Casimir bounds for a Heisenberg magnet on a graph of twelve sites and 13 bonds

Site i has spin sᵢ and spin vector Sᵢ (ħ = 1). Enclose the lowest eigenvalue E₀ of
  (a) H = 3S₁·S₂ + 3S₁·S₃ + S₂·S₄ + S₃·S₅ + S₄·S₆ + 3S₄·S₇ + S₅·S₇ + S₆·S₈ + S₆·S₉ + S₇·S₁₀ + S₉·S₁₁ + S₁₀·S₁₁ + 3S₁₁·S₁₂, with all spins 1/2
  (b) H = −S₁·S₂ − S₁·S₃ − S₂·S₄ − S₃·S₅ + 3S₄·S₆ + 3S₄·S₇ + 2S₅·S₇ + 2S₆·S₈ + 2S₆·S₉ + 2S₇·S₁₀ − S₉·S₁₁ + 2S₁₀·S₁₁ − S₁₁·S₁₂, with all spins 1
  (c) H = S₁·S₂ + 2S₁·S₃ + 3S₂·S₄ + 2S₃·S₅ + S₄·S₆ + S₄·S₇ + 2S₅·S₇ + 3S₆·S₈ + 2S₆·S₉ + S₇·S₁₀ + 3S₉·S₁₁ + S₁₀·S₁₁ + S₁₁·S₁₂, with spin 3/2 on sites 1, 3, 5, 7, 9, 10 and 12; 2 on sites 2 and 6; 1 on sites 4, 8 and 11

Bounds are rounded outwards (lower ones down, upper ones up). Percentages come from the rounded numbers as printed.

(a) Giving each term its own lowest eigenvalue, E₀ ≥ −63/4. Larger blocks can do better, and the addition of angular momenta solves some of them.

If the spins of two groups of sites add up to p ≥ q, the scalar product of their spin vectors is at least −q(p + 1). Allowing stars (a site with some of its neighbours), write H as the sum of the left sides in
  S₁·S₂ ≥ −(1/2)·(3/2) = −3/4
  S₄·S₇ ≥ −3/4
  2S₁₁·S₁₂ ≥ −2·(1/2)·(3/2) = −3/2
  2S₁·(S₂ + S₃) ≥ −2·(1/2)·2 = −2
  S₃·(S₁ + S₅) ≥ −(1/2)·2 = −1
  S₄·(S₂ + S₇) ≥ −1
  S₆·(S₄ + S₈ + S₉) ≥ −(1/2)·(5/2) = −5/4
  S₇·(S₄ + S₅ + S₁₀) ≥ −5/4
  S₁₁·(S₉ + S₁₀ + S₁₂) ≥ −5/4
The shared terms add up: 1 + 2 = 3 for S₁·S₂; 1 + 1 + 1 = 3 for S₄·S₇; 2 + 1 = 3 for S₁₁·S₁₂, S₁·S₃. So E₀ ≥ −43/4 = −10.75.

For an upper bound, take the state with
  S₂ + S₃ (spin 1) and S₁ + S₅ (spin 1) coupled to spin 0, with scalar product −2
  S₈ + S₉ (spin 1) and S₆ coupled to spin 1/2 up, with scalar product −1 and ⟨S₆ᶻ⟩ = −1/6, ⟨S₈ᶻ⟩ = ⟨S₉ᶻ⟩ = 1/3
  the singlets S₁₁·S₁₂ = S₄·S₇ = −3/4
  S₁₀ᶻ = 1/2
In a group of sites at its largest spin p, Sᵢ acts as sᵢ/p times the group's spin, and an inner bond gives sᵢsⱼ. The moments follow from a rule: if spins p and q are coupled to total spin S with Sᶻ = S, the first has the mean z component [S(S+1) + p(p+1) − q(q+1)]/(2S + 2). A bond between separate factors of the state gives ⟨Sᵢᶻ⟩⟨Sⱼᶻ⟩. This gives ⟨H⟩ = 3·(−1/2) + 3·(−1/2) − 1/2 + 3·(−3/4) − 1/2 − 1/2 + 3·(−3/4) = −9.

Hence −10.75 ≤ E₀ ≤ −9, a gap of 19% of the trial energy's depth below the spectrum's mean (at 0). Numerically (uncertified) E₀ ≈ −9.5592, so the lower bound has 68% of the slack.

(b) Term by term, E₀ ≥ −38.

Allowing stars, write H as the sum of the left sides in
  −S₁·S₂ ≥ −1
  −S₁·S₃ ≥ −1
  −S₂·S₄ ≥ −1
  −S₃·S₅ ≥ −1
  −S₉·S₁₁ ≥ −1
  −S₁₁·S₁₂ ≥ −1
  2S₁₀·S₁₁ ≥ −2·1·2 = −4
  S₄·(S₆ + S₇) ≥ −1·3 = −3
  2S₆·(S₄ + S₈ + S₉) ≥ −2·1·4 = −8
  2S₇·(S₄ + S₅ + S₁₀) ≥ −8
Here 1 + 2 = 3 for S₄·S₆, S₄·S₇. So E₀ ≥ −29.

For an upper bound, take the state with
  S₁₀ and S₇ + S₁₁ + S₁₂ (spin 3) coupled to spin 2 up, with scalar product −4 and ⟨S₇ᶻ⟩ = ⟨S₁₁ᶻ⟩ = ⟨S₁₂ᶻ⟩ = 8/9, ⟨S₁₀ᶻ⟩ = −2/3
  S₄ + S₈ + S₉ (spin 3) and S₆ coupled to spin 2 down, with scalar product −4 and ⟨S₄ᶻ⟩ = ⟨S₈ᶻ⟩ = ⟨S₉ᶻ⟩ = −8/9, ⟨S₆ᶻ⟩ = 2/3
  S₁ᶻ = S₂ᶻ = S₃ᶻ = S₅ᶻ = −1
This gives ⟨H⟩ = −(−1)·(−1) − (−1)·(−1) − (−1)·(−8/9) − (−1)·(−1) + 3·(−4/3) + 3·(−8/9)·(8/9) + 2·(−1)·(8/9) + 2·(−4/3) + 2·(−4/3) + 2·(−4/3) − (−8/9)·(8/9) + 2·(−4/3) − 1 = −1856/81 ≤ −22.9135.

Hence −29 ≤ E₀ ≤ −22.9135, a gap of 27% of the trial energy's depth below the spectrum's mean (at 0).

(c) Term by term, E₀ ≥ −303/4.

Allowing stars, write H as the sum of the left sides in
  2S₂·S₄ ≥ −2·1·3 = −6
  3S₆·S₈ ≥ −3·1·3 = −9
  S₁·(S₂ + S₃) ≥ −(3/2)·(9/2) = −27/4
  S₃·(S₁ + S₅) ≥ −(3/2)·4 = −6
  S₄·(S₂ + S₆) ≥ −1·5 = −5
  S₅·(S₃ + S₇) ≥ −6
  S₇·(S₄ + S₅ + S₁₀) ≥ −(3/2)·5 = −15/2
  2S₉·(S₆ + S₁₁) ≥ −2·(3/2)·4 = −12
  S₁₁·(S₉ + S₁₀ + S₁₂) ≥ −1·(11/2) = −11/2
Here 2 + 1 = 3 for S₂·S₄, S₉·S₁₁; 1 + 1 = 2 for S₁·S₃, S₃·S₅, S₅·S₇. So E₀ ≥ −255/4 = −63.75.

For an upper bound, take the state with
  S₁ + S₅ (spin 3) and S₃ coupled to spin 3/2 up, with scalar product −6 and ⟨S₁ᶻ⟩ = ⟨S₅ᶻ⟩ = 6/5, ⟨S₃ᶻ⟩ = −9/10
  S₂ and S₄ coupled to spin 1 down, with scalar product −3 and ⟨S₂ᶻ⟩ = −3/2, ⟨S₄ᶻ⟩ = 1/2
  S₈ + S₉ (spin 5/2) and S₆ + S₁₁ (spin 3) coupled to spin 1/2 down, with scalar product −10 and ⟨S₆ᶻ⟩ = −8/9, ⟨S₈ᶻ⟩ = 1/3, ⟨S₉ᶻ⟩ = 1/2, ⟨S₁₁ᶻ⟩ = −4/9
  S₁₀ᶻ = S₁₂ᶻ = 3/2, S₇ᶻ = −3/2
This gives ⟨H⟩ = (6/5)·(−3/2) + 2·(−3) + 3·(−3) + 2·(−3) + (1/2)·(−8/9) + (1/2)·(−3/2) + 2·(6/5)·(−3/2) + 3·(−8/3) + 2·(−4) + (−3/2)·(3/2) + 3·(−2) + (3/2)·(−4/9) + (−4/9)·(3/2) = −2393/45 ≤ −53.1777.

Hence −63.75 ≤ E₀ ≤ −53.1777, a gap of 20% of the trial energy's depth below the spectrum's mean (at 0).